Casimir bounds for Ni₈ as a doubly bridged double cubane

All 8 sites are Ni²⁺ (s = 1). H = Σ J Sᵢ·Sⱼ over 14 bonds (model values, cm⁻¹):
J = 12 on 3–6, 4–5
J = 10 on 1–2, 1–3, 1–4, 2–3, 2–4, 3–4, 5–6, 5–7, 5–8, 6–7, 6–8, 7–8
Bound E₀, the lowest of its 6561 energies, by splitting H into solvable pieces.

Bounds are rounded outwards (lower ones down, upper ones up). Gaps, the slack and its shares come from the printed numbers.

If H is a sum of pieces, E₀ is at least the sum of their lowest eigenvalues. S(A) sums the spins on the sites A, so S(A)² = Σ s(s+1) + 2Σ Sᵢ·Sⱼ. Two such spins of sizes a and b, coupled to c (written a ⊗ b → c), have S(A)·S(B) = [c(c+1) − a(a+1) − b(b+1)]/2. Images are under the 16 symmetries generated by (7 8), (3 4)(5 6), (1 2) and (1 7)(2 8)(3 5)(4 6).

Minimizing each bond, E₀ ≥ −12×10×1×(1 + 1) − 2×12×1×(1 + 1) = −288. That would need S₃·S(1,2,4,6) = −4×2 = −8, below its minimum −5.

A star is a site with some of its neighbours. A linear program shares the couplings among stars:
  5 S₃·S(1,2,4,6) ≥ −5×1×(4 + 1) = −25; likewise S₄·S(1,2,3,5), S₅·S(4,6,7,8) and S₆·S(3,5,7,8)
  5 S₁·S(2,3,4) ≥ −5×1×(3 + 1) = −20; likewise S₂·S(1,3,4), S₇·S(5,6,8) and S₈·S(5,6,7)
  2 S₃·S₆ ≥ −2×1×(1 + 1) = −4; likewise S₄·S₅
Pairs in several pieces get their full J: 2×5 = 10 on 1–2, 1–3, 3–4; 2×5 + 2 = 12 on 3–6 (and pairs equivalent by symmetry). So E₀ ≥ −4×25 − 4×20 − 2×4 = −188. No weights do better: ⟨Sᵢ·Sⱼ⟩ = −2 on 1–2, 3–6, 4–5, 7–8; −1 on 1–3, 1–4, 2–3, 2–4, 3–4, 5–6, 5–7, 5–8, 6–7, 6–8 obeys all such inequalities at this energy. But it makes S(1,2,3,4)² = 8 + 2×(−2 − 5×1) = −6, below its minimum 0.

Adding triangles and tetrahedra:
  5 S(1,2,3,4)² ≥ 0; likewise S(5,6,7,8)²
  12 S₃·S₆ ≥ −12×1×(1 + 1) = −24; likewise S₄·S₅
Subtract the squares' s(s+1) terms, 40×2 = 80. So E₀ ≥ −2×24 − 80 = −128. Bicliques such as S(1,2)·S(3,4) gain nothing.

S(A)², S(B)² and S(A)·S(B) commute, so mixed pieces are solvable too, bonded or not:
  5 S₃·S(1,2,4,6) + S(1,2,4,6)² is least at 1 ⊗ 2 → 1: 5×(−3) + 6 = −9 [4 images]
  −0.5 S(1,2)·S(5,6) + 0.5 S(1,2)² is least at 1 ⊗ 2 → 3: −0.5×2 + 0.5×2 = 0 [2 images]
  S₃·S(1,2,6) + 0.25 S(1,2,6)² is least at 1 ⊗ 2 → 1: (−3) + 0.25×6 = −1.5 [4 images]
  −2 S₃·S(5,7,8) + S(5,7,8)² is least at 1 ⊗ 1 → 2: −2×1 + 2 = 0 [4 images]
Pairs in several pieces get their full J: 4×2 + 1 + 2×0.5 = 10 on 1–2; 5 + 2×2 + 1 = 10 on 1–3; 2 + 0.5 − 0.5 − 2 = 0 on 1–5; 2×5 = 10 on 3–4; 2×2 − 2×2 = 0 on 3–5; 2×5 + 2×1 = 12 on 3–6 (and pairs equivalent by symmetry). Subtract the squares' s(s+1) terms, 33×2 = 66. So E₀ ≥ −4×9 − 4×1.5 − 66 = −108.

Any state's mean energy bounds E₀ from above. A collinear state with 2, 3, 5, 7 down frustrates 1–4, 2–3, 5–7, 6–8 and gives −2×12 − 8×10 + 4×10 = −64. In a coupled state Sᵢ acts as gᵢS(A) (projection theorem), with g = 1 at first. Joining A to B adds the energy K times the product S(A)·S(B), where K = Σ J gᵢgⱼ over the bonds between them:
  Align S(3,5) to 2: g = 1/2.
  Align S(4,6) to 2: g = 1/2.
  S₁ with S₂, 1 ⊗ 1 → 0: product (0 − 2 − 2)/2 = −2, K = 10, energy −20.
  S(3,5) with S(4,6), 2 ⊗ 2 → 0: product (0 − 6 − 6)/2 = −6, K = 2×10×(1/2)×(1/2) + 2×12×(1/2)×(1/2) = 11, energy −66.
  S₇ with S₈, 1 ⊗ 1 → 0: product (0 − 2 − 2)/2 = −2, K = 10, energy −20.
So E₀ ≤ −2×20 − 66 = −106, with S = 0.

method | certified E₀ | relative gap to −106.152
14 bonds | ≥ −288.00 | 171%
+ 60 stars | ≥ −188.00 | 77%
+ 10 triangles and tetrahedra | ≥ −128.00 | 21%
+ 7 bicliques | ≥ −128.00 | 21%
14 pieces as above | ≥ −108.00 | 1.7%
SDP, ⟨O†O⟩ ≥ 0 for O linear in the spins (7 moments, <0.1 s) | ≥ −128.01 | 21%
SDP, O quadratic (67 moments, 0.1 s) | ≥ −106.171 | 0.018%
collinear | ≤ −64.00 | 40%
coupled | ≤ −106.00 | 0.14%
diagonalization (blocks ≤ 280, <0.1 s) | −106.153 to −106.152 | 0

Uncertified ⟨Sᵢ·Sⱼ⟩, averaged over images, in the ground state (coupled state in brackets): −2.000 (−2.000) on 1–2, 0.000 (0.000) on 1–3, −1.420 (−1.500) on 3–4, −1.573 (−1.500) on 3–6. The last split's slack, −106.152 + 108 = 1.848, divides among its pieces by how far their means in that state (from unrounded correlations) exceed their minima:
piece | mean | minimum | share with images
S₃·S(1,2,6) + 0.25 S(1,2,6)² | −1.073 | −1.5 | 92%
5 S₃·S(1,2,4,6) + S(1,2,4,6)² | −8.979 | −9 | 5%
−2 S₃·S(5,7,8) + S(5,7,8)² | 0.014 | 0 | 3%
−0.5 S(1,2)·S(5,6) + 0.5 S(1,2)² | 0 | 0 | 0%

Diagonalization finds S = 0 for the ground state. It puts other total spins, led by 1, above −99.19, so at least 6.962 cm⁻¹ higher.